Anticommutation bounds for the Kitaev model in a field on a Möbius ladder with 4 rungs

With Pauli matrices X, Y, Z on 8 sites, H is the sum of
−3XᵢXⱼ on i–j = 1–5, 2–6, 3–4, 7–8
−YᵢYⱼ on i–j = 1–2, 3–7, 4–8, 5–6
−ZᵢZⱼ on i–j = 1–8, 2–3, 4–5, 6–7
−2Zᵢ on every site
Bound its lowest eigenvalue E₀.

Bounds, including those on the stars' eigenvalues, are rounded outwards (lower ones down, upper ones up). Percentages come from the printed bounds.

The 20 terms alone give E₀ ≥ −4×3 − 8×1 − 8×2 = −36. If strings P anticommute in pairs, (Σ cP)² = Σ c². Split H into such groups, and add up their minima:
  −3X₁X₅ − Y₁Y₂ − 2Z₁ ≥ −√14
  −3X₂X₆ − Y₅Y₆ − 2Z₆ ≥ −√14
  −3X₃X₄ − Y₃Y₇ − 2Z₃ ≥ −√14
  −3X₇X₈ − Y₄Y₈ − 2Z₈ ≥ −√14
  the 8 terms left, one by one, ≥ −12
So E₀ ≥ −4×√14 − 4×1 − 4×2 ≥ −26.967.

Halving some terms between two groups does better:
  −1.5X₁X₅ − 0.5Y₁Y₂ − 2Z₁ ≥ −√6.5
  −1.5X₁X₅ − 0.5Y₅Y₆ − 2Z₅ ≥ −√6.5
  −1.5X₂X₆ − 0.5Y₁Y₂ − 2Z₂ ≥ −√6.5
  −1.5X₂X₆ − 0.5Y₅Y₆ − 2Z₆ ≥ −√6.5
  −1.5X₃X₄ − 0.5Y₃Y₇ − 2Z₃ ≥ −√6.5
  −1.5X₃X₄ − 0.5Y₄Y₈ − 2Z₄ ≥ −√6.5
  −1.5X₇X₈ − 0.5Y₃Y₇ − 2Z₇ ≥ −√6.5
  −1.5X₇X₈ − 0.5Y₄Y₈ − 2Z₈ ≥ −√6.5
  the 4 terms left, one by one, ≥ −4
So E₀ ≥ −8×√6.5 − 4×1 ≥ −24.397.

Or split H into stars, each with the field on a site and half of each of its bonds. Their lowest eigenvalues are at least −2.959 for {1…8}, so E₀ ≥ −23.672.

From above, take a stabilizer state with Z₁ = Z₂ = Z₃ = Z₄ = Z₅ = Z₆ = Z₇ = Z₈ = +1. Then Z₁Z₈ = Z₁·Z₈ = +1, Z₂Z₃ = Z₂·Z₃ = +1, Z₄Z₅ = Z₄·Z₅ = +1 and Z₆Z₇ = Z₆·Z₇ = +1. The other 8 terms average 0, as each anticommutes with one of these (X₁X₅ with Z₁, X₂X₆ with Z₂, X₃X₄ with Z₃, X₇X₈ with Z₇, Y₁Y₂ with Z₁, Y₃Y₇ with Z₃, Y₄Y₈ with Z₄, Y₅Y₆ with Z₅). So E₀ ≤ −8×2 − 4×1 = −20.

Diagonalization certifies −23.19688 ≤ E₀ ≤ −23.19687. Relative to that upper bound, the groups are 5.2% off, the stars 2.0% and the stabilizer state 14%. A moment bound minimizes ⟨H⟩ requiring only ⟨O†O⟩ ≥ 0, for O in the span of 1 and:
  the 24 single Paulis (24 moments after symmetry): E₀ ≥ −24.616, 6.1% off
  the 20 terms, knowing only which anticommute (Lovász): E₀ ≥ −23.665, 2.0% off
  the terms, with their true products (50 moments): E₀ ≥ −23.260, 0.27% off
  + all strings on a site or bond (203 moments, 0.2 s): E₀ ≥ −23.1980, 0.0049% off
  + products of touching terms (288 moments, 0.3 s): E₀ ≥ −23.19696, <0.001% off
  + products of any two terms (700 moments, 3 s): E₀ ≥ −23.19688, <0.001% off

Uncertified means of each type of term:
term | Lovász | last relaxation | a ground state
XX | 0.507 | 0.459 | 0.459
YY | 0.169 | 0.153 | 0.153
ZZ | 0.845 | 0.770 | 0.770
Z | 0.845 | 0.874 | 0.874